The equation of state of the Hubbard model on the plaquette ladder

Spin-½ electrons move on an infinite one-dimensional lattice with sites A, B, C and D in each cell. Each cell's bonds, with the far end's cell offset in brackets, are of three types:
  α (in plaquettes): A–B, C–D, with t = 1
  β (in plaquettes): A–C, B–D, with t = 1
  γ (between plaquettes): B–A(1), D–C(1), with t = 0.7
Each site has three bonds.

  H = −Σ_bonds t T_ij + Σ_sites U d_i,

with T_ij = Σ_σ (c†_iσ c_jσ + h.c.), n_i = n_i↑ + n_i↓ and d_i = n_i↑ n_i↓. Here U = 16. Let e(n) be the ground-state energy per site at n electrons per site. What do bounds on it prove about the chemical potential, the charge gap at n = 1/4 and phase separation?

Bounds are rounded outwards (lower ones down, upper ones up), and the lines' intercepts down; a tiny safety margin can shift even round values. Percentages come from the printed numbers.

Lower bounds come from Anderson's argument. In a symmetry-averaged state equivalent terms have equal means, so one cell of H − μ Σ n_i has the same mean as any cluster operator h with the same total coefficient for each type of term. That mean is at least the lowest level of h over all particle numbers. All sites are equivalent. The coefficients are optimized on the sites A0 B0 D0 A1, and then on A0 B0 C0 D0 A1 B1 C1 D1, there with T_ij and S_i·S_j allowed on further pairs (S_i the spin at i), in 4 s a point. Sites are named by position, so B1 is site B of cell 1. Upper bounds are from matrix-product states of bond dimension up to 56. The gap between the two is given relative to the energy that the upper bound gains over uncorrelated sites, filled at random so as to minimize just the on-site terms.

At n = 1/4, with sites numbered from 1 as listed, the coefficients on four sites, at μ = −1.69, round to
  h = −2 T_12 − 2 T_23 − 1.4 T_24 + 16 d_1 + 16 d_2 + 16 d_3 + 16 d_4 + 0.99 n_1 + 4.39 n_2 + 0.99 n_3 + 0.39 n_4.
With 0, 1, 2, … electrons the lowest levels are about 0.00, −1.010, −1.012, 0.19, 5.09, 20.67, 36.86, 55.27, 77.52. The proved minimum gives e ≥ [−1.0118 − 1.69]/4 ≥ −0.676.

The table's other lower bounds, including all those on 8 sites, come from separate certificates that are not shown. Unless stated otherwise, what follows uses the better lower bound in each row. Each certificate holds at every density, as a line of slope μ below e(n).
n | lower bound, 4 sites | lower bound, 8 sites | upper bound | uncorrelated sites | gap | the better bound's line
1/8 | −0.338 | −0.338 | −0.321 | 0 | 5.3% | −0.001 − 2.7n
1/4 | −0.676 | −0.614 | −0.576 | 0 | 6.6% | −0.093 − 2.084n
3/8 | −0.865 | −0.768 | −0.734 | 0 | 4.6% | −0.393 − 1.001n
1/2 | −1.023 | −0.847 | −0.808 | 0 | 4.8% | −0.637 − 0.421n
5/8 | −0.974 | −0.778 | −0.734 | 0 | 6.0% | −1.163 + 0.616n
3/4 | −0.848 | −0.665 | −0.609 | 0 | 9.2% | −1.589 + 1.232n
7/8 | −0.599 | −0.454 | −0.418 | 0 | 8.6% | −2.007 + 1.774n
1 | −0.250 | −0.205 | −0.199 | 0 | 3.0% | −8.268 + 8.063n
5/4 | 3.152 | 3.335 | 3.391 | 4.000 | 9.2% | −14.972 + 14.645n
Exactly, e(0) = 0 and e(2) = 16.

Since e is convex, its slopes on either side of n lie between those of any chords to a lower and a higher density. The best chords give:
  n = 1/8: μ ≥ (−0.338 − 0)/0.125 ≥ −2.71 and μ ≤ (−0.576 + 0.338)/0.125 ≤ −1.90
  n = 1/4: μ ≥ (−0.614 + 0.321)/0.125 ≥ −2.35 and μ ≤ (−0.734 + 0.614)/0.125 ≤ −0.96
  n = 3/8: μ ≥ (−0.768 + 0.576)/0.125 ≥ −1.54 and μ ≤ (−0.808 + 0.768)/0.125 ≤ −0.32
  n = 1/2: μ ≥ (−0.847 + 0.734)/0.125 ≥ −0.91 and μ ≤ (−0.734 + 0.847)/0.125 ≤ 0.91
  n = 5/8: μ ≥ (−0.778 + 0.808)/0.125 ≥ 0.24 and μ ≤ (−0.609 + 0.778)/0.125 ≤ 1.36
  n = 3/4: μ ≥ (−0.665 + 0.808)/0.25 ≥ 0.57 and μ ≤ (−0.199 + 0.665)/0.25 ≤ 1.87
  n = 7/8: μ ≥ (−0.454 + 0.609)/0.125 ≥ 1.24 and μ ≤ (−0.199 + 0.454)/0.125 ≤ 2.04
  n = 1: μ ≥ (−0.205 + 0.418)/0.125 ≥ 1.70 and μ ≤ (3.391 + 0.205)/0.25 ≤ 14.39
  n = 5/4: μ ≥ (3.335 + 0.199)/0.25 ≥ 14.13 and μ ≤ (16 − 3.335)/0.75 ≤ 16.89
The charge gap at n = 1/4, the jump of the slope, is at most −0.96 + 2.35 = 1.39. Chords cannot show that it is positive.

If two densities coexist, e is linear between them. That rules out these pairs, and any that enclose them:
  0 and 1/4: mixed with weights 1/2 and 1/2, they have energy at least −0.307, but e(1/8) ≤ −0.321;
  1/8 and 3/8: mixed with weights 1/2 and 1/2, they have energy at least −0.553, but e(1/4) ≤ −0.576;
  1/4 and 1/2: mixed with weights 1/2 and 1/2, they have energy at least −0.731, but e(3/8) ≤ −0.734;
  3/8 and 5/8: mixed with weights 1/2 and 1/2, they have energy at least −0.773, but e(1/2) ≤ −0.808;
  1/2 and 7/8: mixed with weights 1/3 and 2/3, they have energy at least −0.585, but e(3/4) ≤ −0.609;
  5/8 and 1: mixed with weights 2/3 and 1/3, they have energy at least −0.587, but e(3/4) ≤ −0.609;
  7/8 and 5/4: mixed with weights 2/3 and 1/3, they have energy at least 0.809, but e(1) ≤ −0.199;
  1 and 2: mixed with weights 3/4 and 1/4, they have energy at least 3.846, but e(5/4) ≤ 3.391.

At a given μ the density minimizes e − μn. A line a + sn and a trial value Φ of e − μn then require a + (s − μ)n ≤ Φ.
  At μ = 1 the state with n = 5/8 reaches −1.359, so n ≥ (−1.359 + 1.163)/(0.616 − 1) ≥ 0.51 and n ≤ (−1.359 + 2.007)/(1.774 − 1) ≤ 0.84.
  At μ = 4 the state with n = 1 reaches −4.199, so n ≥ (−4.199 + 2.007)/(1.774 − 4) ≥ 0.98 and n ≤ (−4.199 + 8.268)/(8.063 − 4) ≤ 1.01.
  At μ = 7.5 the state with n = 1 reaches −7.699, so n ≥ (−7.699 + 2.007)/(1.774 − 7.5) ≥ 0.99 and n ≤ (−7.699 + 8.268)/(8.063 − 7.5) ≤ 1.02.
  At μ = 11 the state with n = 1 reaches −11.199, so n ≥ (−11.199 + 8.268)/(8.063 − 11) ≥ 0.99 and n ≤ (−11.199 + 14.972)/(14.645 − 11) ≤ 1.04.